A Robin wall in a quartic potential

(a) A particle on x > 0, with ψ′(0) = −(1/4)ψ(0), has H = −d²/dx² + V with V = 2x⁴ + 2x² − x/2 (ħ²/2m = 1). Enclose its lowest energy E₀.
(b) As in (a), with V = 2x⁴ + 2x² − 4x.

Bounds are rounded outwards (lower ones down, upper ones up). Gaps and percentages come from the rounded numbers as printed.

(a) The energy is ∫(ψ′² + Vψ²) − (1/4)ψ(0)². Completing the square with any W gives ∫((ψ′ + Wψ)² + Uψ²), with U = V + W′ − W², plus a boundary term. The boundary term is (W(0) − 1/4)ψ(0)², so W(0) = 1/4 gives E₀ ≥ inf U.

For W = 1/4, U = 2x⁴ + 2x² − x/2 − 1/16, and
  U + 1/8 = 2x⁴ + 2x² − x/2 + 1/16 = (x − 1/4)² + 2x⁴ + x² ≥ 0
so E₀ ≥ −1/8 = −0.125.

With W = 1/4 + ax, inf U is largest near a = 1.38. For W = 1/4 + 3x/2, U = 2x⁴ + 2x² − x/2 + 3/2 − (9x²/4 + 3x/4 + 1/16), and
  U − 17/20 = 2x⁴ − x²/4 − 5x/4 + 47/80 = 2(x² − 1/3)² + (13/12)(x − 15/26)² + 11/2340 ≥ 0
so E₀ ≥ 17/20 = 0.85.

With W = 1/4 + ax + bx², inf U is largest near a = 1.25 and b = 0.674. For W = 1/4 + 5x/4 + 13x²/20, U = 2x⁴ + 2x² − x/2 + 13x/10 + 5/4 − (169x⁴/400 + 13x³/8 + 151x²/80 + 5x/8 + 1/16), and
  U − 637/540 = (x − 2/3)²(631x²/400 + 287x/600 + 13/1800) + (151/3600)(x − 1/3)² ≥ 0
so E₀ ≥ 637/540 > 1.179.

Upper bound. In this form of the energy a trial state needs no condition at 0. Take ψ = (1 + 5x/2)φ with φ = e^(−5x/2), so that ψ′/φ = −25x/4. Averaging over the normalized φ², ⟨xⁿ⁺¹⟩/⟨xⁿ⟩ = (n + 1)/5, so ⟨x⟩ = 1/5, ⟨x²⟩ = 2/25, ⟨x³⟩ = 6/125, ⟨x⁴⟩ = 24/625, ⟨x⁵⟩ = 24/625 and ⟨x⁶⟩ = 144/3125. Then
  norm = ⟨25x²/4 + 5x + 1⟩ = 1/2 + 1 + 1 = 5/2
  kinetic = ⟨625x²/16⟩ = 25/8
  potential = ⟨25x⁶/2 + 10x⁵ + 29x⁴/2 + 55x³/8 − x²/2 − x/2⟩ = 72/125 + 48/125 + 348/625 + 33/100 − 1/25 − 1/10 = 4267/2500
Also ψ(0)²/∫φ² = 5, so E₀ ≤ (25/8 + 4267/2500 − 5/4)/(5/2) = 17909/12500 < 1.433.

So 1.179 ≤ E₀ ≤ 1.433, a gap of 19% of the height above the sum of min V and the bare contact level (1.33). Numerically (uncertified) E₀ ≈ 1.2391. On the same scale the lower bounds −0.125, 0.850 and 1.179 miss it by 103%, 29% and 4.5%, and the upper by 15%.

(b) The boundary term is (W(0) − 1/4)ψ(0)², so W(0) = 1/4 gives E₀ ≥ inf U.

For W = 1/4, U = 2x⁴ + 2x² − 4x − 1/16, and
  U + 8/5 = 2x⁴ + 2x² − 4x + 123/80 = (x − 1/2)²(2x² + 2x + 3/2) + 2(x − 3/4)² + 3/80 ≥ 0
so E₀ ≥ −8/5 = −1.6.

With W = 1/4 + ax + bx², inf U is largest near a = 0.0978 and b = 1.41. For W = 1/4 + x/10 + 7x²/5, U = 2x⁴ + 2x² − 4x + 14x/5 + 1/10 − (49x⁴/25 + 7x³/25 + 71x²/100 + x/20 + 1/16), and
  U + 5/16 = x⁴/25 − 7x³/25 + 129x²/100 − 5x/4 + 7/20 = (x − 1/2)²[(1/25)(x − 3)² + 61/200] + (3/8)(x − 7/10)² ≥ 0
so E₀ ≥ −5/16 > −0.32.

Upper bound. Take ψ = (1 + 3x)φ with φ = e^(−5x/2), so that ψ′/φ = 1/2 − 15x/2. Averaging over the normalized φ², ⟨xⁿ⁺¹⟩/⟨xⁿ⟩ = (n + 1)/5, so ⟨x⟩ = 1/5, ⟨x²⟩ = 2/25, ⟨x³⟩ = 6/125, ⟨x⁴⟩ = 24/625, ⟨x⁵⟩ = 24/625 and ⟨x⁶⟩ = 144/3125. Then
  norm = ⟨9x² + 6x + 1⟩ = 18/25 + 6/5 + 1 = 73/25
  kinetic = ⟨225x²/4 − 15x/2 + 1/4⟩ = 9/2 − 3/2 + 1/4 = 13/4
  potential = ⟨18x⁶ + 12x⁵ + 20x⁴ − 24x³ − 22x² − 4x⟩ = 2592/3125 + 288/625 + 96/125 − 144/125 − 44/25 − 4/5 = −5168/3125
Also ψ(0)²/∫φ² = 5, so E₀ ≤ (13/4 − 5168/3125 − 5/4)/(73/25) = 1082/9125 < 0.12.

So −0.32 ≤ E₀ ≤ 0.12, a gap of 34% of the height above the sum of min V and the bare contact level (1.29). Numerically (uncertified) E₀ ≈ −0.191. On the same scale the lower bounds −1.60 and −0.32 miss it by 109% and 10%, and the upper by 24%.